A particle in a convex hexagon

The vertices are A(0, 0), B(6, 0), C(6, 3), D(4, 4), E(1, 3) and F(0, 1). Bound the lowest eigenvalue λ of the continuum −∇² with hard walls.

Bounds are rounded outwards (lower ones down, upper ones up), and mean energies are rounded up. Gaps and errors come from the printed bounds.

Each side has a linear function d that vanishes on it, and a point's distance from it is d/|∇d|.

side | function | length | value at (3, 2) | length/distance
AB | d₁ = y | 6 | 2 | 3
BC | d₂ = 6 − x | 3 | 3 | 1
CD | d₃ = 12 − x − 2y | √5 | 5 | 1
DE | d₄ = x + 8 − 3y | √10 | 5 | 2
EF | d₅ = 2x + 1 − y | √5 | 5 | 1
FA | d₆ = x | 1 | 3 | 1/3

The area is S = 19.5, the perimeter P = 17.634, and the last column adds up to Q = 8.3333. As 5d₁ + d₃ + d₄ = 20, the inradius is R ≤ 20/(5 + √5 + √10) ≤ 1.924. With j = 2.4048255… the first zero of J₀, the classical inequalities for convex regions give:

name | inequality | bound
Hersch | λ ≥ (π/2R)² | 0.6665
Makai | λ ≥ (πP/4S)² | 0.5044
Faber–Krahn | λ ≥ πj²/S | 0.9317
Pólya–Szegő | λ ≤ j²Q/2S | 1.236
Pólya | λ ≤ (πP/2S)² | 2.018

Next, |∇ψ|² = (∂yψ)² + (∂xψ)². The longest chords in these directions are 4×(0, 1) (between D and (4, 0)) and 6×(1, 0) (between F and (6, 1)). On a chord t×v, the squared derivative along v costs at least π²/t², so λ ≥ π²(1/16 + 1/36) ≥ 0.8910.

Barta's bound is the infimum of −∇²φ/φ for a positive φ. With φ = d₁ d₂^0.9 d₃^0.3 d₄^0.8 d₅^0.2 d₆^0.8 that ratio is

0.09/d₂² + 1.05/d₃² + 1.6/d₄² + 0.8/d₅² + 0.16/d₆² + 1.2/(d₁d₃) + 4.8/(d₁d₄) + 0.4/(d₁d₅) − 0.54/(d₂d₃) + 1.44/(d₂d₄) + 0.72/(d₂d₅) + 1.44/(d₂d₆) − 2.4/(d₃d₄) + 0.48/(d₃d₆) − 1.6/(d₄d₅) − 1.28/(d₄d₆) − 0.64/(d₅d₆).

Exact Bernstein coefficients on 14 triangles show it to be at least 0.811. At (3.3, 2), where d = (2, 2.7, 4.7, 5.3, 5.6, 3.3), it is 0.8134. This bound is below Faber–Krahn's.

Crouzeix–Raviart elements prove λ₂ ≥ 2.09, so Temple's bound is mean − variance/(2.09 − mean). The trial states are d₁d₂d₃d₄d₅d₆ times a polynomial. The mean energy and variance below belong to the polynomial that is best for Temple, and Rayleigh's upper bound has its own.

degree | terms | mean | variance | Temple | Rayleigh | gap/Rayleigh | time
0 | 1 | 1.455 | 1.60 | no bound | 1.455 | – | 5 ms
1 | 3 | 1.197 | 0.329 | 0.828 | 1.159 | 29% | 7 ms
2 | 6 | 1.181 | 0.286 | 0.866 | 1.118 | 23% | 8 ms
4 | 15 | 1.166 | 0.208 | 0.940 | 1.099 | 14% | 20 ms
6 | 28 | 1.1629 | 0.1603 | 0.989 | 1.095 | 9.7% | 20 ms
8 | 45 | 1.1525 | 0.130 | 1.013 | 1.09331 | 7.3% | 40 ms

Lehmann–Goerisch with 611 quintic finite-element functions gives 1.092613 ≤ λ ≤ 1.092616. Measured from the latter, Temple's error at degree 8 is about 110 times Rayleigh's. At F, with 153.4°, ψ grows as r^1.17, but these polynomials as r².